The Hartree–Fock weight in As₂, from energy moments

As₂ has a bond of 2.10 Å along z. Ĥ is the Coulomb Hamiltonian of 10 electrons (56 more are frozen) in 8 orbitals: 7σg² 7σu² 8σg² 4πu⁴ of Hartree–Fock (RHF) in cc-pVTZ, and the 3 virtual combinations closest to the STO-3G space. Its rounded integrals define a finite-basis problem, not the continuum one. Energies are in mEh, with totals counted from E(RHF) = −4468.493 Eh. The Fock levels are 7σg −860, 7σu −608, 8σg −379, 4πu −341, 4πg 69 and 8σu 353. Percentages are uncertified weights of vectors in excitations i → a of the RHF determinant (only the largest are listed).

ψ is the lowest of 176 ¹Ag states (in D₂h), with energy E₀. Bound w = |⟨Φ|ψ⟩|², for the RHF determinant Φ, from its Lanczos coefficients a_k (diagonal) and b_k, which encode its energy moments, and a sharp floor under the second level. Bounds are rounded outwards. Widths are taken from the printed bounds; other table entries, intermediate steps and diagnostics use unrounded values.

As exceptions, (V/D)², the share of the variance and the share of the slack come from the printed numbers.

The second ¹Ag level (95% 4πu² → 4πg²), rounded down, is β = 196. A verified Cholesky factorization of Ĥ − β plus a rank-one term proves that only ψ lies below it (this step needs the whole matrix, and is not timed below). So w is Φ's whole weight below 196. These are the heaviest excitations in ψ, each with the norm V and mean energy D of its part of ĤΦ, and the first-order weight (V/D)² (all uncertified):
excitation | coupling V | energy D | (V/D)² | weight in ψ
4πu² → 4πg² | 182 | 633 | 0.083 | 0.068
8σg 4πu → 4πg 8σu | 158 | 922 | 0.029 | 0.014
7σu² → 4πg² | 79 | 884 | 0.0080 | 0.0051
7σg 4πu → 4πg 8σu | 82 | 1257 | 0.0043 | 0.0040
8σg² → 8σu² | 69 | 966 | 0.0051 | 0.0025

Their V² make up 90% of the variance, b₁² = 290.47². With a₁ = 0, Cantelli's inequality gives w ≥ 196²/(196² + 290.47²) ≈ 0.312. Next, a₂ = 1104.98, so the Ritz values are 552.49 ∓ √(552.49² + 290.47²) = −71.70 and 1176.68. As E₀ is below the first, averaging (Ĥ − 1176.68)² in Φ gives w ≤ (290.47² + 1176.68²)/1248.38² ≈ 0.943 (Gauss). For the other side, the pivots of the Lanczos matrix minus β start from d₁ = −196, with d₂ = 1104.98 − 196 + 290.47²/196 = 1339.5. Closing the chain with a* = β + b₂²/d₂ = 196 + 538.70²/1339.5 = 412.6 makes β an eigenvalue, with the levels −123, 196 and 1444.6 (Gauss–Radau) and the lowest eigenvector (1, −0.4233, 0.4258). No spectrum with these moments has less weight below β (Chebyshev–Markov–Stieltjes), so w ≥ 1/(1 + 0.4233² + 0.4258²) ≈ 0.735.

Repeating this for 9 steps (0.4 ms to find a_k and b_k), the lowest levels also enclose E₀ (Lehmann, Ritz). The last column uses the uncertified w = 0.8964:
k | a_k | b_k | d_k | a* | E₀ ≥ | E₀ ≤ | w ≥ | w ≤ | width/(1 − w)
1 | 0 | 290 | −196 | −234 | −430.5 | 0 | 0.312 | 1 | 6.6
2 | 1105 | 539 | 1339 | 413 | −123.0 | −71.7 | 0.735 | 0.943 | 2.0
3 | 1664 | 757 | 1252 | 654 | −93.3 | −82.5 | 0.858 | 0.919 | 0.59
4 | 1791 | 942 | 1138 | 976 | −88.6 | −85.2 | 0.885 | 0.909 | 0.23
5 | 1807 | 800 | 831 | 966 | −87.6 | −86.4 | 0.8934 | 0.9026 | 0.089
6 | 1649 | 728 | 684 | 972 | −87.27 | −86.95 | 0.8956 | 0.8991 | 0.034
7 | 1510 | 740 | 538 | 1213 | −87.218 | −87.122 | 0.8961 | 0.8974 | 0.013
8 | 1844 | 866 | 631 | 1386 | −87.206 | −87.176 | 0.89630 | 0.89672 | 0.0041
9 | 1825 | 661 | 439 | 1191 | −87.2025 | −87.1960 | 0.89634 | 0.89645 | 0.0011

At k = 3, 63% of the slack is in the lower bound, whose spectrum puts 0.084 at 196. The true second level has 0.018, and the heaviest excited levels have 0.018 at 197 (95% 4πu² → 4πg²), 0.016 at 453 (49% 4πu² → 4πg²) and 0.013 at 952 (34% 8σg² → 8σu²), uncertified. Lowering β to 54 or −31 would leave w ≥ 0.738 or 0.352. Knowing E₀ = −87.20 would give Eckart's w ≥ 196/283.20 ≈ 0.692, and Gordon's w ≤ 1/(1 + (87.20/290.47)²) ≈ 0.918, and then [0.869, 0.905] at k = 2, [0.8913, 0.8997] at k = 3 and [0.8950, 0.8976] at k = 4.

Varying As–As, with new orbitals each time:
As–As | b₁ | a₂ | b₂ | β | w ≥ (Cantelli) | w at k = 2 | w later | heaviest excitation
1.80 Å | 263 | 1215 | 540 | 344 | 0.630 | [0.873, 0.959] | [0.9333, 0.9358] at k = 5 | 4.2% 4πu² → 4πg²
2.10 Å | 290 | 1105 | 539 | 196 | 0.312 | [0.735, 0.943] | [0.8956, 0.8991] at k = 6 | 6.8% 4πu² → 4πg²
2.50 Å | 324 | 993 | 553 | 52 | 0.025 | [0.386, 0.919] | [0.8129, 0.8157] at k = 8 | 12% 4πu² → 4πg²
2.80 Å | 347 | 945 | 575 | −25 | none | [0.132, 0.904] | [0.7146, 0.7193] at k = 9 | 18% 4πu² → 4πg²
3.40 Å | 388 | 921 | 627 | −126 | none | [0, 0.883] | [0.4499, 0.4528] at k = 11 | 30% 4πu² → 4πg²

So w falls at each step from 1.80 Å to 3.40 Å.